When does the well e^(−r) − e^(−5r)/2 first bind in the s wave? Pointwise and averaged bounds

Take H = −∇² − g v(r) (ħ = 1, mass ½) in the continuum in three dimensions, with v(r) = e^(−r) − e^(−5r)/2. Bound states with ℓ = 0 appear at g = g₁, g₂, …. Write the radial function at zero energy as f/r, and bound g₁ by iterating from f₀ = 1 − e^(−2r). Compare the start 1 − e^(−3r), and the case of v multiplied by e^(−r).

Bounds are rounded outwards (lower ones down, upper ones up), and Temple's parameter ρ is rounded down. Errors and gaps come from the printed numbers.

Let h = Gf be the bounded solution of −h″ = v f with h(0) = 0. G has a positive kernel and eigenvalues 1/gⱼ, so g₁ lies between the extremes of f/Gf for any positive f (Collatz–Wielandt). Put fₙ₊₁ = Gfₙ.

v f₀ = e^(−r) − e^(−3r) − e^(−5r)/2 + e^(−7r)/2
f₁ = 9692/11025 − e^(−r) + e^(−3r)/9 + e^(−5r)/50 − e^(−7r)/98
f₀/f₁ has its minimum 1/(9692/11025) = 11025/9692 ≈ 1.1375 at r = ∞, and has its maximum, from the slopes, 2/(67/105) = 210/67 ≈ 3.1343 at r = 0. Indeed f₀ − (11025/9692)f₁ = z(1 − z)(22050 + 2666z + 216z² + 216z³ − 225z⁴ − 225z⁵)/19384 ≥ 0, with z = e^(−r).
v f₁ = 9692e^(−r)/11025 − e^(−2r) + e^(−4r)/9 − 4846e^(−5r)/11025 + 13e^(−6r)/25 − 29e^(−8r)/441 − e^(−10r)/100 + e^(−12r)/196
f₂ = 398039/630000 − 9692e^(−r)/11025 + e^(−2r)/4 − e^(−4r)/144 + 4846e^(−5r)/275625 − 13e^(−6r)/900 + 29e^(−8r)/28224 + e^(−10r)/10000 − e^(−12r)/28224
f₁/f₂ has its minimum (9692/11025)/(398039/630000) = 3876800/2786273 ≈ 1.3914 at r = ∞, and has its maximum, from the slopes, (67/105)/(2381/6000) = 26800/16667 ≈ 1.6080 at r = 0. Then f₃ and f₄ are found in the same way, but not written out.

G is symmetric, so aᵢ₊ⱼ = ∫₀^∞ v fᵢ fⱼ dr depends only on i + j, and each aₖ/aₖ₊₁ is a Rayleigh quotient above g₁.
a₀ = 1 − 2/3 + 1/10 + 1/7 − 1/18 = 164/315 ≈ 0.5206349
a₁ = 3149861/9261000 ≈ 0.3401210, a₀/a₁ = 4821600/3149861 ≈ 1.530734
a₂ ≈ 0.2309780, a₁/a₂ ≈ 1.472526
a₃ ≈ 0.1579322, a₂/a₃ ≈ 1.462514
a₄ ≈ 0.1081203, a₃/a₄ ≈ 1.460708

Temple's inequality needs a number ρ ≤ g₂. Here Tr G = ∫ r v dr = 49/50 = 0.98, so g₁ ≤ a₁/a₂ ≤ 1.473 gives g₂ ≥ 1/(49/50 − 1/1.473) ≥ 3.32. With ρ = 3.32, g₁ ≥ (ρaₖ₊₁ − aₖ)/(ρaₖ₊₂ − aₖ₊₁) if the numerator is positive, and k = 0 gives about 0.608567/0.426726. The row for fₙ gives the extremes of fₙ₋₁/fₙ, and then Temple's lower and Rayleigh's upper bound from the unrounded moments up to a₂ₙ, each pair with its relative gap.

iterate | least ratio | greatest | gap/g₁ | Temple | Rayleigh | gap/g₁
f₁ | 1.13 | 3.14 | 138% | 1.426 | 1.473 | 3.2%
f₂ | 1.391 | 1.61 | 15% | 1.4592 | 1.46071 | 0.10%
f₃ | 1.446 | 1.484 | 2.6% | 1.460267 | 1.460316 | 0.0034%
f₄ | 1.4576 | 1.4644 | 0.47% | 1.4603003 | 1.46030203 | 0.00012%

A validated node count gives 1.460301539 < g₁ < 1.460301540, and g₂ ≈ 7.864. Measured from the middle of that interval, the last step divided the least ratio's error by 5.3 and Rayleigh's by 29. Knowing g₂ ≥ 7.86 would raise Temple's bound at f₂ to 1.4602961, and cut its error from 0.075% to 0.00037%.

Starting instead from f₀ = 1 − e^(−3r):
v f₀ = e^(−r) − e^(−4r) − e^(−5r)/2 + e^(−8r)/2
f₁ = 2961/3200 − e^(−r) + e^(−4r)/16 + e^(−5r)/50 − e^(−8r)/128
f₀/f₁ has its minimum 1/(2961/3200) = 3200/2961 ≈ 1.0807 at r = ∞, and has its maximum, from the slopes, 3/(57/80) = 80/19 ≈ 4.2105 at r = 0. Indeed f₀ − (3200/2961)f₁ = z(1 − z)(3200 + 3200z + 239z² + 39z³ − 25z⁴ − 25z⁵ − 25z⁶)/2961 ≥ 0, with z = e^(−r).
v f₁ = 2961e^(−r)/3200 − e^(−2r) − 2561e^(−5r)/6400 + 13e^(−6r)/25 − 5e^(−9r)/128 − e^(−10r)/100 + e^(−13r)/256
f₂ = 11519149/17111250 − 2961e^(−r)/3200 + e^(−2r)/4 + 2561e^(−5r)/160000 − 13e^(−6r)/900 + 5e^(−9r)/10368 + e^(−10r)/10000 − e^(−13r)/43264
f₁/f₂ has its minimum (2961/3200)/(11519149/17111250) ≈ 1.3745 at r = ∞, and has its maximum, from the slopes, (57/80)/(199793/468000) = 333450/199793 ≈ 1.6690 at r = 0.
a₀ = 1 − 1/2 − 1/10 + 1/7 + 1/8 − 1/22 = 1917/3080 ≈ 0.6224026
a₁ = 23458529/59904000 ≈ 0.3916020, a₀/a₁ ≈ 1.589375
a₂ ≈ 0.26430336, a₁/a₂ ≈ 1.481639
So a₁/a₂ gives g₁ ≤ 1.482, an error of 1.5% instead of 0.87%, and f₁/f₂ lies between 1.374 and 1.67, a gap of 20% instead of 15%.

For v multiplied by e^(−r), from f₀ = 1 − e^(−2r):
v f₀ = e^(−2r) − e^(−4r) − e^(−6r)/2 + e^(−8r)/2
f₁ = 209/1152 − e^(−2r)/4 + e^(−4r)/16 + e^(−6r)/72 − e^(−8r)/128
f₀/f₁ has its minimum 1/(209/1152) = 1152/209 ≈ 5.5120 at r = ∞, and has its maximum, from the slopes, 2/(11/48) = 96/11 ≈ 8.7273 at r = 0. Indeed f₀ − (1152/209)f₁ = z²(1 − z²)(79 + 7z² − 9z⁴)/209 ≥ 0, with z = e^(−r).
v f₁ = 209e^(−2r)/1152 − e^(−4r)/4 − 65e^(−6r)/2304 + 5e^(−8r)/36 − 5e^(−10r)/128 − e^(−12r)/144 + e^(−14r)/256
f₂ = 25993/846720 − 209e^(−2r)/4608 + e^(−4r)/64 + 65e^(−6r)/82944 − 5e^(−8r)/2304 + e^(−10r)/2560 + e^(−12r)/20736 − e^(−14r)/50176
f₁/f₂ has its minimum (209/1152)/(25993/846720) = 13965/2363 ≈ 5.9099 at r = ∞, and has its maximum, from the slopes, (11/48)/(887/24192) = 5544/887 ≈ 6.2503 at r = 0. Indeed f₁ − (13965/2363)f₂ = z²(1 − z²)(1179054 − 770562z² − 165745z⁴ + 161747z⁶ + 10925z⁸ − 7695z¹⁰)/65332224 ≥ 0, with z = e^(−r).
a₀ = 1/2 − 1/2 + 1/12 + 1/8 − 1/20 = 19/120 ≈ 0.1583333
a₁ = 20221/774144 ≈ 0.02612046, a₀/a₁ = 612864/101105 ≈ 6.061659
a₂ ≈ 0.00433513079, a₁/a₂ = 30028185/4983683 ≈ 6.025300
a₃ ≈ 0.000720216338, a₂/a₃ ≈ 6.019206
a₄ ≈ 0.000119674374, a₃/a₄ ≈ 6.018133
Tr G = 17/72 ≈ 0.23611 and g₁ ≤ a₁/a₂ ≤ 6.026 allow ρ = 14.2. Temple's quotient at f₂ is about 0.00589194/0.000979160, so the moments give 6.01734 ≤ g₁ ≤ 6.01814, while f₁/f₂ lies between 5.90 and 6.26. These gaps are 0.013% and 6.0% of the node count's g₁ ≈ 6.018.